A ±J spin glass on the simple cubic lattice, repeating every 27 sites

The infinite simple cubic lattice consists of the integer points (x, y, z), with metric R² = x² + y² + z². Spins σ = ±1 have H = −Σ J σσ′, with bonds on the pairs at R² = 1. The couplings have periods (3,0,0), (0,3,0) and (0,0,3). A cell's sites are a (0,0,0), b (1,0,0), c (2,0,0), d (0,1,0), e (1,1,0), f (2,1,0), g (0,2,0), h (1,2,0), i (2,2,0), j (0,0,1), k (1,0,1), l (2,0,1), m (0,1,1), n (1,1,1), o (2,1,1), p (0,2,1), q (1,2,1), r (2,2,1), s (0,0,2), t (1,0,2), u (2,0,2), v (0,1,2), w (1,1,2), x (2,1,2), y (0,2,2), z (1,2,2), A (2,2,2). Two letters name a bond, which may cross into the next cell. Unless listed, J = 1.

Sample 1: J = −1 on ag, cl, de, df, ef, ew, fo, ir, lu, mv, no, pr, sv, wx.
Sample 2: J = −1 on ab, as, be, cl, cu, ef, fx, gi, gp, hz, jm, jp, kn, lu, ox, qr, qz, tu, tw, ux, vx, yz, zA.
Sample 3: J = −1 on as, bk, ci, dv, en, fo, gh, hi, jl, kq, kt, py, uA, yz.
Sample 4: J = −1 on ab, aj, be, bh, bk, cf, ci, cl, df, dg, en, gp, hq, hz, jl, jm, jp, kl, kn, kq, kt, lr, ox, pq, qr, qz, su, sy, tz.

Bound each sample's ground-state energy per cell, E₀, over all configurations of the infinite lattice.

Per cell, E = −S + 2W, where S is the sum of the strengths |J|, and W is that sum over the broken (positive) terms. A loop with a negative product of J is frustrated: it must break a bond. If such loops are weighted so that those through each term add to at most its strength, their total weight is at most W. Those tried here repeat no letter, and loops must close in the infinite lattice.

Sample 1 has S = 81. Its shortest candidates have 4 terms (abed, abhg, acfd, acig, aclj, advs, agpj, agys, bcfe, bclk, bewt, dehg, denm, dfig, dfxv, efih, efon, efxw, ehzw, hirq, jlrp, jlus, klon, klut, loxu, lrAu, mnwv, morp, moxv, mpyv, norq, prAy, stwv, suxv, tuxw, wxAz), and the best weights give W ≥ 268/21. Allowing up to 6 terms (322 candidates) gives 14.
The certificate puts weight 1 on agys, bclk, denm, dfxv, efih, jlrp, loxu, norq, stwv, wxAz, acfomj, bewnkt, girAyp, mpqzyv. So E₀ ≥ −81 + 2·14 = −53.
Setting σ = +1 on the whole cell breaks ag, cl, de, df, ef, ew, fo, ir, lu, mv, no, pr, sv, wx, so W = 14 and E₀ = −53. The shortest loops proved 91% of W. A ground state can break terms with spare strength only at zero density, and here these are ab, ad, bh, ci, cu, dg, gh, hq, hz, iA, jk, js, kq, su, tu, tz, uA.

Sample 2 has S = 81. Its shortest candidates have 4 terms (abhg, abkj, acig, aclj, admj, advs, agys, bclk, bhzt, cfol, cfxu, ciAu, cirl, dfig, dgpm, efih, efon, ehzw, fiAx, ghqp, giAy, hirq, jkqp, jlom, jlrp, jlus, jmvs, jpys, klon, klrq, kqzt, loxu, lrAu, norq, noxw, nqzw, orAx, qrAz, stwv, stzy, tuxw, vwzy, vxAy, wxAz), and the best weights give W ≥ 46/3. Breaking aj, cl, gp, jl, no, sv, ux, wz in every cell, ag, fi, jp, qr, tz, uA, xA in 2/3 of the cells and bh, gi, hi, iA, kq, rA, sy, yA in 1/3 of the cells would pay for these, but gives dgirom only 1/3 of a break. Allowing up to 6 terms (338 candidates) gives 16.
The certificate puts weight 1/2 on admj, advs, agys, abkj, abhg, bhzt, bclk, cfol, cfxu, ciAu, ehzw, efon, efih, ghqp, hirq, jlom, nqzw, noxw, orAx, qrAz, stwv, tuxw, vxAy, bciAzt, dgirom, denmpg, figyvx, jpqkts, jkqnmp, jlktus, lrpysu, lrpyAu. So E₀ ≥ −81 + 2·16 = −49.
Setting σ = −1 only on b, c, f, i, j, k, l, o, r, s, t, z, A, and reversing all spins with each step of (3,0,0), breaks aj, bh, cl, gi, gp, hi, jl, kq, no, sv, sy, ux, uA, wz, xA, zA, so W = 16 and E₀ = −49. The shortest loops proved 96% of W. Strength is spare on ac, be, de, df, dv, ew, kn, mv, vw, yz.

Sample 3 has S = 81. Its shortest candidates have 4 terms (abhg, abkj, abts, acig, aclj, acus, agys, bclk, cfol, cirl, dehg, denm, dewv, dfom, dfxv, dgyv, efih, ehqn, firo, ghqp, hiAz, hirq, jkqp, jkts, jlom, jlrp, jlus, jpys, klrq, klut, knwt, lrAu, mpyv, prAy, stzy, suAy, tuAz, vwzy), and the best weights give W ≥ 721/52. Allowing up to 6 terms (320 candidates) gives 14.
The certificate puts weight 1 on agys, abkj, cfol, denm, dfxv, efih, ghqp, jlus, knwt, vwzy, bciAzh, klronq, moxAyp, qrAutz. So E₀ ≥ −81 + 2·14 = −53.
Setting σ = +1 on the whole cell breaks as, bk, ci, dv, en, fo, gh, hi, jl, kq, kt, py, uA, yz, so W = 14 and E₀ = −53. The shortest loops proved 99% of W. Strength is spare on ac, ad, be, bt, cu, dg, ew, gi, ir, jm, jp, mv, pr, st, sv, ux, wx.

Sample 4 has S = 81. Its shortest candidates have 4 terms (abkj, abts, acig, aclj, acus, agpj, agys, bclk, bewt, bhzt, cfxu, ciAu, cirl, dehg, denm, dfom, dfxv, dgyv, efon, ehzw, ghqp, ghzy, girp, hiAz, jkqp, jkts, jlrp, jmvs, loxu, lrAu, mnqp, moxv, norq, noxw, nqzw, orAx, suxv, tuAz), and the best weights give W ≥ 100/7. Allowing up to 6 terms (350 candidates) gives 16.
The certificate puts weight 1/2 on agys, abts, aclj, acig, bewt, bclk, cfxu, denm, dehg, dfom, dfxv, ehzw, ghqp, girp, hiAz, jlrp, mnqp, noxw, tuAz, abhqkj, befolk, cfiAxu, dgyAxv, efiron, jmvwts, jmpyvs, jktzyp, kqrAut, lomvsu, lrAysu, nqzyvw, orqzwx. So E₀ ≥ −81 + 2·16 = −49.
Setting σ = −1 only on g, j, k, q, and reversing all spins with each step of (0,3,0), breaks ab, be, cf, cl, df, en, gh, gi, gy, hz, jp, js, nq, ox, su, uA, so W = 16 and E₀ = −49. The shortest loops proved 89% of W. Strength is spare on ad, bc, bh, ci, hi, kn.

All this took 6 s.